The low levels of an electron and 7 charges in a centred trigonal prism

Nucleus 1 (charge 6) is at (0,0,0); nuclei 2–4 (charge 0.25) are at height z = 1.8, 2.4 from the z axis, at azimuths 0°, 120° and 240°; nuclei 5–7 (charge 0.25) are at height z = −1.8, 2.4 from the z axis, at azimuths 0°, 120° and 240°. They are held fixed. An electron in ℝ³, at distances r₁, …, r₇ from them, has H = −½Δ − 6/r₁ − 0.25/r₂ − … − 0.25/r₇ in atomic units. Which levels lie below −2, and in what order?

Bounds are rounded outwards (lower ones down, upper ones up). Gaps come from the printed bounds.

The point group D₃h makes the sites within {2–7} equivalent. Its 6 symmetry sectors are named here by a function that belongs to each, about the centroid, (s) being the invariant one and φ the azimuth; (x,y) and (xz) are 2-fold. The second level of (s) is called 2(s). One s orbital on each of the 7 sites spans 2×(s), (x,y), (z) and (xz), and the 21 p orbitals span 2×(s), 4×(x,y), 3×(z), 3×(xz), (sin 3φ) and (z sin 3φ).

Charge 6 alone has shells at −18, −9/2 and −2, and the others add −0.500 at its site. First-order perturbation theory within each shell is uncertified, and its states, described in brackets, needn't resemble the true ones. Matched to each sector's levels by rank, it puts 1(s) (1s) near −18.50, 1(z) (2p) near −5.001, 2(s) (2s) near −5.000, 1(x,y) (2p) near −5.000, 2(x,y) (mostly 3d) near −2.511, 1(xz) (3d) near −2.506, 2(z) (3p) near −2.497, 3(s) (mostly 3s) near −2.493, 4(s) (mostly 3d) near −2.486 and 3(x,y) (mostly 3p) near −2.474.

By Birman–Schwinger, the levels below −(2)²/2 are as many as the eigenvalues above 2 of Σ ZᵢPᵢₙ/n, where Zᵢ is site i's charge and Pᵢₙ projects on its shell n of Sturmians (hydrogen orbitals with exponent 2) in the inner product of −½Δ + 2. Past shell N, replacing 1/n by 0 can only lower that count, and by 1/(N+1) only raise it. The larger count is finite once 7.5/(N+1) < 2, from N = 3 on. Interval arithmetic gives these numbers of levels in each sector, and of states in all:
N | (s) | (x,y) | (z) | (xz) | others | states | time
2 | ≥2 | ≥1 | ≥1 | ≥0 | ≥0 | ≥5 | 20 ms
3 | 4–5 | 3–4 | 2–3 | 1–2 | 0 | 14–20 | 60 ms
4 | 4 | 3 | 2 | 1 | 0 | 14 | 70 ms
So exactly 14 states, not counting spin, lie below −2.

Moving the exponent from 2 until a count changes encloses each level E.
level | N=4 (0.3 s) | N=8 (0.7 s) | N=13 (7.0 s) | functions | last gap/(−E)
1(s) | [−19.9, −17.9] | [−19.1, −18.0] | [−18.70, −18.23] | 557 | 3%
2(s) | [−5.46, −4.59] | [−5.17, −4.91] | [−5.08, −4.93] | 557 | 3%
3(s) | [−2.75, −2.22] | [−2.58, −2.45] | [−2.538, −2.480] | 557 | 2%
4(s) | [−2.69, −2.16] | [−2.508, −2.424] | [−2.492, −2.467] | 557 | 1%
1(x,y) | [−5.45, −4.53] | [−5.09, −4.81] | [−5.021, −4.949] | 969 | 1%
2(x,y) | [−2.74, −2.23] | [−2.57, −2.44] | [−2.525, −2.495] | 969 | 1%
3(x,y) | [−2.68, −2.16] | [−2.51, −2.39] | [−2.485, −2.449] | 969 | 1%
1(z) | [−5.45, −4.53] | [−5.10, −4.81] | [−5.022, −4.951] | 538 | 1%
2(z) | [−2.74, −2.24] | [−2.57, −2.40] | [−2.519, −2.465] | 538 | 2%
1(xz) | [−2.70, −2.16] | [−2.525, −2.445] | [−2.510, −2.498] | 939 | 0.5%
Of 35 pairs of levels in different sectors, these columns order 19, 19 and 22. N = 13 proves 1(s) < (2(s), 1(z), 1(x,y), not fully ordered) < (3(s), 2(x,y), 2(z), 1(xz), 4(s), 3(x,y), not fully ordered).

The counts are also what Lehmann's method needs. If (H−λ)(H+2) is negative on the span of m independent trial functions of a sector, the top m of its counted levels lie above λ. With Ritz's upper bounds, even-tempered s, p, d and f Gaussians of that symmetry give
1(s) in [−18.50059, −18.49997], 2(s) in [−5.00061, −4.99997], 3(s) in [−2.4973, −2.4953] and 4(s) in [−2.4894, −2.4874] (154 functions, 32 s);
1(x,y) in [−4.99996, −4.99958], 2(x,y) in [−2.5141, −2.5124] and 3(x,y) in [−2.4771, −2.4754] (180 functions, 112 s);
1(z) in [−5.00107, −5.00069] and 2(z) in [−2.5010, −2.4994] (126 functions, 18 s);
1(xz) in [−2.5083, −2.5072] (165 functions, 64 s).
Taking the better of each pair of bounds, 1(s) < 1(z) < 2(s) < 1(x,y) < 2(x,y) < 1(xz) < 2(z) < 3(s) < 4(s) < 3(x,y).

The first excitation, to 1(z), costs between 13.4 and 13.5. Among the pairs of levels in different sectors that the first-order estimate orders, these bounds confirm 34 and reverse none.

With all lengths times 0.5, N = 13 gives 1(s) in [−19.08, −18.88], 1(z) in [−5.504, −5.489], 2(s) in [−5.525, −5.442], 1(x,y) in [−5.496, −5.481], 2(x,y) in [−2.8704, −2.8666], 1(xz) in [−2.9041, −2.9026], 2(z) in [−2.775, −2.757], 3(s) in [−2.8264, −2.8248], 4(s) in [−2.744, −2.684] and 3(x,y) in [−2.746, −2.730]. So on the way 2(x,y) crosses 1(xz) and 2(z) crosses 3(s).